Hydrogen in a hard sphere with an electric field and a magnetic field

In atomic units and without spin, H = ½(p + A)² − 1/r + 2z, with A = 2(−y, x, 0), in the continuum ball r < 2, with ψ = 0 at its wall. Enclose E, the lowest level with L_z = −1. Levels are counted within that sector.

Bounds are rounded outwards (lower ones and floors down, upper ones up). Gaps come from the printed numbers.

Split off U = 2z + 2(x² + y²), which is at least −4 in the ball. The rest, including 2L_z, separates, and local energies bound its first levels:
level | orbital | at least | with U = −4
1 | 2p | −0.424 | −4.424
2 | 3d | 1.327 | −2.673
3 | 4f | 3.342 | −0.658
4 | 3p | 4.269 | 0.269
5 | 5g | 5.646 | 1.646
6 | 4d | 7.314 | 3.314
7 | 6h | 8.245 | 4.245

Try f = r(2 − r)Y(1, −1), where Y(ℓ, m) are normalized spherical harmonics with Condon–Shortley signs.
  zY(1, −1) = r[(√5/5)Y(2, −1)], and ⟨r⟩ = 5/4.
  (x² + y²)Y(1, −1) = r²[(4/5)Y(1, −1) − (2√14/35)Y(3, −1)], and ⟨r²⟩ = 5/3.
With ⟨½p²⟩ = 21/8 and ⟨1/r⟩ = 7/8, E ≤ 2.625 − 0.875 − 2 + 8/3 ≤ 2.417, and the variance is 8.386. Temple's bound E ≥ ⟨H⟩ − variance/(ρ − ⟨H⟩) needs a floor ρ under level 2 but above ⟨H⟩, and −2.673 is too low.

To raise it, replace U by sU − 4(1 − s), so that every level rises with s. A floor ρ for one level then stays valid at larger s. There, each negative root of (H − ρ)v = μ(H − ρ)²v in a basis gives a floor ρ + 1/μ for one of the levels below (Lehmann). With 105 polynomials, and each s chosen beforehand from their Ritz values:
s | floor used | new floors, from level 1 | seconds, given the matrices
0.15 | 4.245 for level 7 | −3.511, −1.791, 0.238, 1.203, 2.564, 4.170 | 0.005
0.4 | 4.170 for level 6 | −2.099, −0.365, 1.692, 2.758, 4.069 | 0.004
0.6 | 4.069 for level 5 | −1.068, 0.738, 2.831, 3.985 | 0.004
0.75 | 3.985 for level 4 | −0.348, 1.542, 3.676 | 0.004
1 | 3.676 for level 3 | 0.763, 2.835 | 0.005
With ρ = 2.835 as the floor for level 2, the single function f gives E ≥ 2.4167 − 8.386/0.4183 ≥ −18. Three orthogonal functions, each normalized, do better:
function | row of H | row of H² | coefficient
r(2 − r)Y(1, −1) | 2.417, 2.208, 1.155 | 14.23, 31.47, 7.68 | 10
r(2 − r)(r − 5/4)Y(1, −1) | 2.208, 7.581, 0.537 | 31.47, 109.35, 10.96 | −3
r²(2 − r)Y(2, −1) | 1.155, 0.537, 4.077 | 7.68, 10.96, 33.79 | −1
That mixture has ⟨H⟩ ≈ 161.648/110 ≈ 1.470, ⟨H²⟩ ≈ 464.9/110 ≈ 4.23 and variance 2.07, so −0.1 ≤ E ≤ 1.5.

Lehmann's lower bound is Temple's for the best mixture. Here it and Ritz's upper bound use polynomials in r, x, y and z that vanish at the wall, and Δ ≈ 2.07 is the distance to level 2.
degree | functions | Lehmann from 2.835 | Ritz | gap/Δ | seconds, given the matrices
2 | 1 | −18 | 3 | 10 | 0.003
3 | 3 | −0.1 | 1.3 | 0.68 | 0.004
4 | 6 | 0.55 | 0.95 | 0.19 | 0.006
5 | 10 | 0.718 | 0.812 | 0.045 | 0.005
6 | 15 | 0.759 | 0.774 | 0.0072 | 0.006
8 | 28 | 0.76300 | 0.76332 | 1.5e-4 | 0.007
10 | 45 | 0.763082 | 0.763109 | 1.3e-5 | 0.006
12 | 66 | 0.76310595 | 0.76310642 | 2.3e-7 | 0.006
The first floor, −2.673, is below E itself.

The best function has ⟨z⟩ ≈ −0.645 (f has 0) and ⟨x² + y²⟩ ≈ 0.766 (f has 1.33), and its largest weights are 0.6358 on Y(1, −1), 0.2620 on Y(2, −1), 0.0833 on Y(3, −1), 0.0161 on Y(4, −1) and 0.0025 on Y(5, −1) (uncertified).

Scaling the applied fields:
factor | steps in s | level 2's floor before | after | lower | upper
0.1 | 1 | 2.727 | 3.144 | 1.39204 | 1.39205
0.3 | 1 | 1.527 | 2.882 | 1.11632 | 1.11633
0.7 | 3 | −0.873 | 2.725 | 0.84644 | 0.84645
1 | 5 | −2.673 | 2.835 | 0.76310 | 0.76311
1.3 | 6 | −4.473 | 3.024 | 0.69479 | 0.69480